Squares of differential operators for a quartic dispersion

(a) On the line, with p = −i d/dx, let H = p⁴ + px²p + 3p² + 3x⁴ + (1/2)x². Enclose E₀, the infimum of ⟨H⟩.
(b) As in (a), with H = p⁴ + px²p + 3p² + 3x⁴ + 2x².
(c) As in (a), with H = p⁴ + px²p + 3p² + 3x⁴ + 3x².

Bounds are rounded outwards (lower ones down, upper ones up). Gaps and percentages come from the rounded numbers as printed.

(a) H is real, so take ψ real. Products are reduced by parts: ∫fψψ′ = −½∫f′ψ², ∫fψ′ψ″ = −½∫f′ψ′² and ∫fψψ″ = ∫(½f″ψ² − fψ′²).

The squares
  ‖ψ″ − (1/2)x²ψ + (2/3)ψ‖² = ⟨p⁴ + px²p − (4/3)p² + (1/4)x⁴ − (2/3)x² − 5/9⟩
  (11/4)‖x²ψ − (16/33)ψ‖² = ⟨(11/4)x⁴ − (8/3)x² + 64/99⟩
  (13/3)‖ψ′ + (12/13)xψ‖² = ⟨(13/3)p² + (48/13)x² − 4⟩
  (11/78)‖xψ‖² = ⟨(11/78)x²⟩
add up to ⟨H − 43/11⟩, so E₀ ≥ 43/11 > 3.909.

Mixing xψ′ into the squares does better:
  ‖ψ″ + (43/25)x²ψ + (52/25)xψ′ + (22/25)ψ‖² = ⟨p⁴ + (554/625)px²p − (96/25)p² + (1849/625)x⁴ − (4816/625)x² + 298/125⟩
  (26/625)‖x²ψ + (3/2)xψ′ − (21/26)ψ‖² = ⟨(117/1250)px²p + (26/625)x⁴ − (159/625)x² + 126/1625⟩
  (1/50)‖xψ′ + ψ‖² = ⟨(1/50)px²p⟩
  (171/25)‖ψ′ + (10/9)xψ‖² = ⟨(171/25)p² + (76/9)x² − 38/5⟩
  (7/450)‖xψ‖² = ⟨(7/450)x²⟩
These add up to ⟨H − 334/65⟩, so E₀ ≥ 334/65 > 5.138.

The state e^(−5x²/8) has ⟨p⁴⟩ = 75/64, ⟨px²p⟩ = 3/4, ⟨p²⟩ = 5/8, ⟨x⁴⟩ = 12/25 and ⟨x²⟩ = 2/5, so E₀ ≤ 75/64 + 3/4 + 15/8 + 36/25 + 1/5 = 8699/1600 < 5.437.

The state (1 + x²/3)e^(−5x²/6) has ⟨p⁴⟩ = 1475/1476, ⟨px²p⟩ = 131/164, ⟨p²⟩ = 145/246, ⟨x⁴⟩ = 423/820 and ⟨x²⟩ = 35/82, so E₀ ≤ 1475/1476 + 131/164 + 145/82 + 1269/820 + 35/164 = 9829/1845 < 5.328.

So 5.138 ≤ E₀ ≤ 5.328, a gap of 4.0% of the height above the least value of H's Weyl symbol (4.81). Numerically (uncertified) E₀ ≈ 5.3069. On the same scale the lower bounds 3.909 and 5.138 miss it by 29% and 3.5%, and the upper bounds 5.437 and 5.328 by 2.7% and 0.44%.

(b) The squares
  ‖ψ″ − (1/2)x²ψ + ψ‖² = ⟨p⁴ + px²p − 2p² + (1/4)x⁴ − x²⟩
  (11/4)‖x²ψ − (4/11)ψ‖² = ⟨(11/4)x⁴ − 2x² + 4/11⟩
  5‖ψ′ + xψ‖² = ⟨5p² + 5x² − 5⟩
add up to ⟨H − 51/11⟩, so E₀ ≥ 51/11 > 4.63.

Mixing xψ′ into the squares does better:
  ‖ψ″ + (43/25)x²ψ + (52/25)xψ′ + (24/25)ψ‖² = ⟨p⁴ + (554/625)px²p − 4p² + (1849/625)x⁴ − (4644/625)x² + 1478/625⟩
  (26/625)‖x²ψ + (3/2)xψ′ − (16/13)ψ‖² = ⟨(117/1250)px²p + (26/625)x⁴ − (181/625)x² + 1136/8125⟩
  (1/50)‖xψ′‖² = ⟨(1/50)px²p⟩
  7‖ψ′ + (206/175)xψ‖² = ⟨7p² + (42436/4375)x² − 206/25⟩
  (89/4375)‖xψ‖² = ⟨(89/4375)x²⟩
These add up to ⟨H − 1864/325⟩, so E₀ ≥ 1864/325 > 5.73.

The state e^(−5x²/8) has ⟨p⁴⟩ = 75/64, ⟨px²p⟩ = 3/4, ⟨p²⟩ = 5/8, ⟨x⁴⟩ = 12/25 and ⟨x²⟩ = 2/5, so E₀ ≤ 75/64 + 3/4 + 15/8 + 36/25 + 4/5 = 9659/1600 < 6.04.

So 5.73 ≤ E₀ ≤ 6.04, a gap of 5.7% of the height above the least value of H's Weyl symbol (5.46). Numerically (uncertified) E₀ ≈ 5.955. On the same scale the lower bounds 4.63 and 5.73 miss it by 24% and 4.1%, and the upper by 1.6%.

(c) The squares
  ‖ψ″ − (1/2)x²ψ + (4/5)ψ‖² = ⟨p⁴ + px²p − (8/5)p² + (1/4)x⁴ − (4/5)x² − 9/25⟩
  (11/4)‖x²ψ − (24/55)ψ‖² = ⟨(11/4)x⁴ − (12/5)x² + 144/275⟩
  (23/5)‖ψ′ + (26/23)xψ‖² = ⟨(23/5)p² + (676/115)x² − 26/5⟩
  (37/115)‖xψ‖² = ⟨(37/115)x²⟩
add up to ⟨H − 277/55⟩, so E₀ ≥ 277/55 > 5.036.

Mixing xψ′ into the squares does better:
  ‖ψ″ + (69/40)x²ψ + (21/10)xψ′ + (39/40)ψ‖² = ⟨p⁴ + (24/25)px²p − (81/20)p² + (4761/1600)x⁴ − (6003/800)x² + 753/320⟩
  (39/1600)‖x²ψ + (44/39)xψ′ − (17/13)ψ‖² = ⟨(121/3900)px²p + (39/1600)x⁴ − (117/800)x² + 323/4160⟩
  (7/780)‖xψ′ + (3/2)ψ‖² = ⟨(7/780)px²p + 7/1040⟩
  (141/20)‖ψ′ + (173/141)xψ‖² = ⟨(141/20)p² + (29929/2820)x² − 173/20⟩
  (26/705)‖xψ‖² = ⟨(26/705)x²⟩
These add up to ⟨H − 497/80⟩, so E₀ ≥ 497/80 > 6.212.

The state e^(−2x²/3) has ⟨p⁴⟩ = 4/3, ⟨px²p⟩ = 3/4, ⟨p²⟩ = 2/3, ⟨x⁴⟩ = 27/64 and ⟨x²⟩ = 3/8, so E₀ ≤ 4/3 + 3/4 + 2 + 81/64 + 9/8 = 1243/192 < 6.474.

So 6.212 ≤ E₀ ≤ 6.474, a gap of 4.5% of the height above the least value of H's Weyl symbol (5.87). Numerically (uncertified) E₀ ≈ 6.3685. On the same scale the lower bounds 5.036 and 6.212 miss it by 23% and 2.7%, and the upper by 1.8%.